Proving the ground-state spin of a seven-site cluster with 11 bonds as the repulsion varies

The seven sites have one orbital each, and the 11 bonds are 1–2–3–4–5, 6–7, 1–4, 1–5, 2–4, 2–5, 3–6 and 3–7. The Hamiltonian is H = −t Σ hᵢⱼ + U Σ nᵢ↑nᵢ↓ + V Σ (nᵢ − 1)(nⱼ − 1), where hᵢⱼ = Σσ (c†ᵢσ cⱼσ + h.c.) hops along a bond. Here t = −1 and V = 1.5 on the bonds, so energies are in units of |t|.

E(S) is the finite model's lowest energy with six electrons and total spin S. Which spin is lowest at each point of 3 ≤ U ≤ 8?

Lower bounds are rounded down, intervals where the spin is proved are rounded inwards, and those that contain a crossing outwards. Percentages come from the printed intervals.

The one-electron levels are −1.943, −1 (three times), −0.326, 1.847 and 3.422, so six free electrons leave an open shell, with four in the three orbitals at −1. Values on a grid prove nothing in between, but each E is a minimum of functions linear in U, and so is concave. It therefore lies above the chord through any two lower bounds, between their points, and below the straight line ⟨H(U)⟩ of any one trial state, whose slope is that state's number of doubly occupied sites. The lower bounds below come from verified Cholesky factorizations (the numbers of multiplets are 490 for S = 0 and 140 for S = 2; 1.4 s in all), and the lines from the lowest state at each point, rounded upwards.

U | E(0) ≥ | line above E(0) | E(2) ≥ | line above E(2) | other spins ≥
3 | −6.6539 | −8.9668 + 0.771U | −6.5048 | −8.303 + 0.5995U | −6.6271
3.45 | −6.3271 | −8.6852 + 0.6836U | −6.2447 | −8.1628 + 0.556U | −6.2873
4 | −5.9773 | −8.34 + 0.5907U | −5.9539 | −7.9591 + 0.5014U | −5.9219
4.3 | −5.8070 | −8.153 + 0.5457U | −5.8080 | −7.8351 + 0.4715U | −5.7523
4.5 | −5.7007 | −8.0294 + 0.5176U | −5.7157 | −7.7483 + 0.4518U | −5.6625
5 | −5.4583 | −7.7258 + 0.4536U | −5.5020 | −7.5204 + 0.4037U | −5.4548
6 | −5.0593 | −7.1545 + 0.3493U | −5.1428 | −7.0451 + 0.3171U | −5.1037
7 | −4.7511 | −6.6484 + 0.2711U | −4.8624 | −6.5892 + 0.2468U | −4.8243
8 | −4.5105 | −6.2152 + 0.2131U | −4.6440 | −6.1847 + 0.1927U | −4.6068

The lines above E(2) from U = 7 and 8 meet at U ≈ 7.477, at a height of −4.7439. The nearest rival chord, under the other spins, is at −4.7206 there and clears both ends too, so S = 2 on that whole interval. Between U = 4 and 4.3, the chord under E(2) minus the line −8.34 + 0.5907U above E(0) goes from 0.0233 to −0.00801, which gives S = 0 from 4 up to 4.223. Between U = 4.5 and 4.3, the chord under E(0) minus the line −7.7483 + 0.4518U above E(2) goes from 0.0145 to −0.00144, which gives S = 2 from 4.5 down to 4.319. The points were chosen one at a time, each near the middle of a long stretch that was still open. Using every interval's chords and the lines from its two ends, they decide this much:

point added | proved | share of the range left open
3 and 8 | S = 0 on (3, 3.07); S = 2 on (7.83, 8) | 95%
6 | S = 0 on (3, 3.1); S = 2 on (5.8, 6.56) and (7.35, 8) | 70%
4 | S = 0 on (3, 3.4) and (3.52, 4.12); S = 2 on (5.58, 6.56) and (7.35, 8) | 47%
5 | S = 0 on (3, 3.4) and (3.52, 4.16); S = 2 on (4.63, 6.56) and (7.35, 8) | 28%
7 | S = 0 on (3, 3.4) and (3.52, 4.16); S = 2 on (4.63, 8) | 12%
4.5 | S = 0 on (3, 3.4) and (3.52, 4.2); S = 2 on (4.36, 8) | 5.6%
4.3 | S = 0 on (3, 3.4) and (3.52, 4.27); S = 2 on (4.3, 8) | 3.0%
3.45 | S = 0 on (3, 4.274); S = 2 on (4.294, 8) | 0.40%

The singlet and the quintet cross somewhere in 4.274 ≤ U ≤ 4.294. At U = 4.3 their lines' slopes are 0.5457 and 0.4715, so raising U favours the quintet.